Four spins coupled to two boson modes

X and Z are Pauli matrices, a string is a product of them, and a₁ and a₂ annihilate bosons. Enclose the lowest eigenvalue E₀ of
  (a) H = Z₂Z₄ − 4X₁ − 4X₂ − 2X₃ − 4X₄ + 2a₁†a₁ + (a₁ + a₁†)(Z₁ + 2Z₄) + a₂†a₂ + (a₂ + a₂†)(−Z₂ + Z₃ + Z₄)
  (b) H = −2Z₂Z₄ − 2X₁ − 3X₂ − 4X₃ − 4X₄ + a₁†a₁ + (a₁ + a₁†)(2Z₁ + 2Z₄) + 4a₂†a₂ + (a₂ + a₂†)(Z₂ + 2Z₃ − Z₄)
  (c) H = Z₂Z₄ − 3X₁ − 3X₂ − 2X₃ − 2X₄ + 4a₁†a₁ + (a₁ + a₁†)(2Z₁ + 2Z₄) + a₂†a₂ + (a₂ + a₂†)(2Z₂ + Z₃ + Z₄)
  (d) H = −Z₂Z₄ − 4X₁ − 4X₂ − 2X₃ − X₄ + 4a₁†a₁ + (a₁ + a₁†)(2Z₁ + 2Z₄) + 2a₂†a₂ + (a₂ + a₂†)(2Z₂ + Z₃ + Z₄)

Bounds are rounded outwards (lower ones down, upper ones up). Percentages come from the rounded numbers as printed.

(a) A mode of frequency ω that couples to a spin operator Q has ωa†a + (a + a†)Q = ω(a + Q/ω)†(a + Q/ω) − Q²/ω. The first term is nonnegative, and is dropped. Here Q²/ω is
  (Z₁ + 2Z₄)²/2 = 5/2 + 2Z₁Z₄, for a₁
  (−Z₂ + Z₃ + Z₄)²/1 = 3 − 2Z₂Z₃ − 2Z₂Z₄ + 2Z₃Z₄, for a₂
so H ≥ −11/2 + K, with K = 3Z₂Z₄ − 4X₁ − 4X₂ − 2X₃ − 4X₄ − 2Z₁Z₄ + 2Z₂Z₃ − 2Z₃Z₄. On any set of mutually anticommuting strings P, Σ⟨P⟩² ≤ 1, because the operator Σ⟨P⟩P has the mean Σ⟨P⟩² and squares to that same number. These inequalities can be added with weights. The weighted sets
  3 × {X₂, Z₂Z₃}
  4 × {X₁, Z₁Z₄}
  1 × {Z₂Z₄, X₂}
  3 × {Z₂Z₄, X₄}
  2 × {X₃, Z₃Z₄}
  1 × {X₄, Z₃Z₄}
add up to 4⟨Z₂Z₄⟩² + 4⟨X₁⟩² + 4⟨X₂⟩² + 2⟨X₃⟩² + 4⟨X₄⟩² + 4⟨Z₁Z₄⟩² + 3⟨Z₂Z₃⟩² + 3⟨Z₃Z₄⟩² ≤ 14. By Cauchy–Schwarz, with each squared coupling divided by its coefficient in that sum,
  ⟨K⟩² ≤ 14·(9/4 + 16/4 + 16/4 + 4/2 + 16/4 + 4/4 + 4/3 + 4/3) = 1673/6,
so E₀ ≥ −22.1984.

For an upper bound, give the spins (⟨Z⟩, ⟨X⟩) = (0.6, 0.8), (−0.8, 0.6), (0.96, 0.28), (0.96, 0.28), so that ⟨Q⟩ is 2.52 for a₁ and 2.72 for a₂. A coherent state with a = −⟨Q⟩/ω adds −⟨Q⟩²/ω, and ⟨H⟩ = (−0.8)·0.96 − 4·0.8 − 4·0.6 − 2·0.28 − 4·0.28 − 0.5·6.3504 − 7.3984 = −18.6216.

Hence −22.1984 ≤ E₀ ≤ −18.6216, a gap of 19% of the trial energy's depth below the mean over all spin states with no bosons (at 0).

(b) Here Q²/ω is
  (2Z₁ + 2Z₄)²/1 = 8 + 8Z₁Z₄, for a₁
  (Z₂ + 2Z₃ − Z₄)²/4 = 3/2 + Z₂Z₃ − (1/2)Z₂Z₄ − Z₃Z₄, for a₂
so H ≥ −19/2 + K, with K = −(3/2)Z₂Z₄ − 2X₁ − 3X₂ − 4X₃ − 4X₄ − 8Z₁Z₄ − Z₂Z₃ + Z₃Z₄. The weighted sets
  2 × {X₃, Z₂Z₃}
  3 × {X₁, Z₁Z₄}
  6 × {X₄, Z₁Z₄}
  3 × {Z₂Z₄, X₂}
  2 × {X₃, Z₃Z₄}
add up to 3⟨Z₂Z₄⟩² + 3⟨X₁⟩² + 3⟨X₂⟩² + 4⟨X₃⟩² + 6⟨X₄⟩² + 9⟨Z₁Z₄⟩² + 2⟨Z₂Z₃⟩² + 2⟨Z₃Z₄⟩² ≤ 16. By Cauchy–Schwarz,
  ⟨K⟩² ≤ 16·((9/4)/3 + 4/3 + 9/3 + 16/4 + 16/6 + 64/9 + 1/2 + 1/2) = 2860/9,
so E₀ ≥ −27.3264.

For an upper bound, give the spins (⟨Z⟩, ⟨X⟩) = (1, 0), (0.28, 0.96), (−0.28, 0.96), (0.96, 0.28), so that ⟨Q⟩ is 3.92 for a₁ and −1.24 for a₂. Then ⟨H⟩ = −2·0.28·0.96 − 3·0.96 − 4·0.96 − 4·0.28 − 15.3664 − 0.25·1.5376 = −24.1284.

Hence −27.3264 ≤ E₀ ≤ −24.1284, a gap of 13% of the trial energy's depth below the mean over all spin states with no bosons (at 0).

(c) Here Q²/ω is
  (2Z₁ + 2Z₄)²/4 = 2 + 2Z₁Z₄, for a₁
  (2Z₂ + Z₃ + Z₄)²/1 = 6 + 4Z₂Z₃ + 4Z₂Z₄ + 2Z₃Z₄, for a₂
so H ≥ −8 + K, with K = −3Z₂Z₄ − 3X₁ − 3X₂ − 2X₃ − 2X₄ − 2Z₁Z₄ − 4Z₂Z₃ − 2Z₃Z₄. The weighted sets
  7 × {X₂, Z₂Z₃}
  1 × {X₃, Z₂Z₃}
  6 × {X₁, Z₁Z₄}
  1 × {Z₂Z₄, X₂}
  5 × {Z₂Z₄, X₄}
  4 × {X₃, Z₃Z₄}
add up to 6⟨Z₂Z₄⟩² + 6⟨X₁⟩² + 8⟨X₂⟩² + 5⟨X₃⟩² + 5⟨X₄⟩² + 6⟨Z₁Z₄⟩² + 8⟨Z₂Z₃⟩² + 4⟨Z₃Z₄⟩² ≤ 24. By Cauchy–Schwarz,
  ⟨K⟩² ≤ 24·(9/6 + 9/6 + 9/8 + 4/5 + 4/5 + 4/6 + 16/8 + 4/4) = 1127/5,
so E₀ ≥ −23.0134.

For an upper bound, give the spins (⟨Z⟩, ⟨X⟩) = (0.8, 0.6), (0.96, 0.28), (0.96, 0.28), (0.96, 0.28), so that ⟨Q⟩ is 3.52 for a₁ and 3.84 for a₂. Then ⟨H⟩ = 0.96·0.96 − 3·0.6 − 3·0.28 − 2·0.28 − 2·0.28 − 0.25·12.3904 − 14.7456 = −20.6816.

Hence −23.0134 ≤ E₀ ≤ −20.6816, a gap of 11% of the trial energy's depth below the mean over all spin states with no bosons (at 0).

(d) Here Q²/ω is
  (2Z₁ + 2Z₄)²/4 = 2 + 2Z₁Z₄, for a₁
  (2Z₂ + Z₃ + Z₄)²/2 = 3 + 2Z₂Z₃ + 2Z₂Z₄ + Z₃Z₄, for a₂
so H ≥ −5 + K, with K = −3Z₂Z₄ − 4X₁ − 4X₂ − 2X₃ − X₄ − 2Z₁Z₄ − 2Z₂Z₃ − Z₃Z₄. The weighted sets
  3 × {X₂, Z₂Z₃}
  2 × {X₃, Z₂Z₃}
  7 × {X₁, Z₁Z₄}
  5 × {Z₂Z₄, X₂}
  2 × {Z₂Z₄, X₄}
  2 × {X₃, Z₃Z₄}
add up to 7⟨Z₂Z₄⟩² + 7⟨X₁⟩² + 8⟨X₂⟩² + 4⟨X₃⟩² + 2⟨X₄⟩² + 7⟨Z₁Z₄⟩² + 5⟨Z₂Z₃⟩² + 2⟨Z₃Z₄⟩² ≤ 21. By Cauchy–Schwarz,
  ⟨K⟩² ≤ 21·(9/7 + 16/7 + 16/8 + 4/4 + 1/2 + 4/7 + 4/5 + 1/2) = 939/5,
so E₀ ≥ −18.7041.

For an upper bound, give the spins (⟨Z⟩, ⟨X⟩) = (0.6, 0.8), (0.96, 0.28), (0.8, 0.6), (1, 0), so that ⟨Q⟩ is 3.2 for a₁ and 3.72 for a₂. Then ⟨H⟩ = −0.96 − 4·0.8 − 4·0.28 − 2·0.6 − 0.25·10.24 − 0.5·13.8384 = −15.9592.

Hence −18.7041 ≤ E₀ ≤ −15.9592, a gap of 17% of the trial energy's depth below the mean over all spin states with no bosons (at 0).